Certified bond orders and spin densities of a seven-site cluster with 11 bonds in the Hubbard model

The seven sites have one orbital each, and the 11 bonds are 1–2–…–7, 2–5, 3–5, 3–6, 3–7 and 5–7. The Hamiltonian is H = −t Σ hᵢⱼ + U Σ nᵢ↑nᵢ↓, where hᵢⱼ = Σσ (c†ᵢσ cⱼσ + h.c.) hops along a bond. Here t = 1 and U = 6, so energies are in units of t.

Consider the lowest state of this finite lattice model with seven electrons and total spin S = Sᶻ = 1/2, or the equal mixture if there are several. We bound its expectation values of 12 local operators X, such as h₆₇, Sᶻ₃, n₁↑n₁↓ and S₆·S₇. A bond's order is ⟨hᵢⱼ⟩/2.

Bounds are rounded outwards (lower ones down, upper ones up, after a tiny safety margin that can shift even round values). Ratios and percentages come from the printed numbers.

The one-electron levels are −3.650, −1, −0.331, 0.740, 1 (twice) and 2.241, so seven free electrons leave an open shell, with one in the orbital at 0.740. Site by site, the frontier orbital is (0.68, −0.50, −0.15, 0.42, −0.15, 0.18, 0.18) at 0.740. A Lanczos vector of spin 1/2 over 1225 determinants shows that the lowest doublet has ⟨H⟩ ≤ −3.2299, against −2.6820 for the best determinant found, a correlation energy of 0.5479. So that doublet's ⟨X⟩ lies between the least and greatest values over all moments that obey its ceiling on ⟨H⟩, make ⟨A†B⟩ a positive semidefinite matrix, and have ⟨A†Z⟩ = 0 for Z = Σnᵢ − 7 and the total Sᶻ − 1/2 and S⁺. They are also invariant under the four permutations of the sites that preserve H. A and B run over 1, cᵢσ, nᵢ, nᵢ↑nᵢ↓, cᵢ↑cᵢ↓ and the spins Sᵢ and the families below, together with adjoints, spin-rotated images and i ↔ j.

level | added | moments | ⟨H⟩ ≥ | room under the ceiling | room/correlation energy | seconds for all X
1 | nᵢ↓cᵢ↑ on the 7 sites | 233 | −4.4473 | 1.2174 | 222% | 2.1
2 | Sᶻᵢcⱼ↑ + S⁻ᵢcⱼ↓ on the 11 bonds; Sᶻᵢcₖ↑ + S⁻ᵢcₖ↓ on the 7 pairs i, k two bonds apart | 882 | −3.3817 | 0.1518 | 28% | 24
3 | nᵢcⱼ↑ on the 11 bonds; Sᵢ×Sⱼ on the 11 bonds; c†c and cc on all 21 pairs (the D, Q and G conditions) | 1906 | −3.3389 | 0.1090 | 20% | 170
4 | stationarity conditions, ⟨[H, A†B]⟩ = 0, true of any eigenstate, for A and B of the form cᵢ↑ or nᵢ↓cᵢ↑ | 1926 | −3.3275 | 0.0976 | 18% | 150

Each end of each interval on ⟨X⟩ has its own verified certificate.

X | free electrons | level 1 | level 2 | level 3 | level 4 | symmetry-averaged trial state
h₁₂ | 1.124 | [−0.59, 1.92] | [0.36, 1.44] | [0.442, 1.351] | [0.566, 1.099] | 0.915
h₂₃ | 0.728 | [−0.25, 1.22] | [0.21, 0.84] | [0.269, 0.789] | [0.334, 0.685] | 0.533
h₃₄ | 0.836 | [−0.26, 1.27] | [0.33, 0.97] | [0.394, 0.922] | [0.467, 0.813] | 0.717
h₃₅ | 1.160 | [−0.72, 1.59] | [−0.09, 0.73] | [−0.053, 0.572] | [−0.004, 0.522] | 0.084
h₆₇ | 1.635 | [−0.70, 1.84] | [0.08, 1.44] | [0.175, 1.379] | [0.235, 1.151] | 1.116
h₆₇ − h₃₅ | 0.475 | [−1.67, 2.01] | [−0.24, 1.37] | [−0.039, 1.306] | [0.063, 1.084] | 1.032
Sᶻ₃ | 0.012 | [−0.25, 0.35] | [−0.15, 0.34] | [−0.134, 0.318] | [−0.130, 0.314] | 0.260
Sᶻ₄ | 0.087 | [−0.26, 0.51] | [−0.25, 0.44] | [−0.209, 0.371] | [−0.202, 0.354] | −0.140
n₁↑n₁↓ | 0.464 | [−0.01, 0.42] | [0.001, 0.131] | [0.003, 0.111] | [0.021, 0.070] | 0.038
n₃↑n₃↓ | 0.084 | [0.00, 0.24] | [0.038, 0.144] | [0.044, 0.133] | [0.066, 0.101] | 0.086
S₃·S₅ | −0.126 | [−0.74, 0.74] | [−0.28, 0.22] | [−0.153, 0.208] | [−0.130, 0.194] | 0.188
S₆·S₇ | −0.250 | [−0.75, 0.75] | [−0.69, 0.17] | [−0.665, 0.092] | [−0.632, 0.072] | −0.614

Level 1 proves that the interaction lowers ⟨n₁↑n₁↓⟩. Level 4 proves that ⟨h₆₇⟩ > ⟨h₃₅⟩. No level proves that the interaction lowers ⟨S₆·S₇⟩ or that the spin density on site 4 is negative, as in the trial state. Subtracting level 4's intervals of h₆₇ and h₃₅ would give [−0.287, 1.155], 1.41 times as wide as bounding the difference itself. Stationarity narrows the intervals by 2% for Sᶻ₃ up to 61% for n₃↑n₃↓.

A worse trial state raises the ceiling. At level 3 the interval for h₃₅ then grows like this:

ceiling raised by | room | interval | width/√room
0 | 0.1090 | [−0.053, 0.572] | 1.9
0.1 | 0.2090 | [−0.124, 0.812] | 2.0
0.3 | 0.4090 | [−0.247, 1.185] | 2.2
2 | 2.1090 | [−1.115, 1.960] | 2.1

From the first row to the third, the width goes as the room to the power 0.63.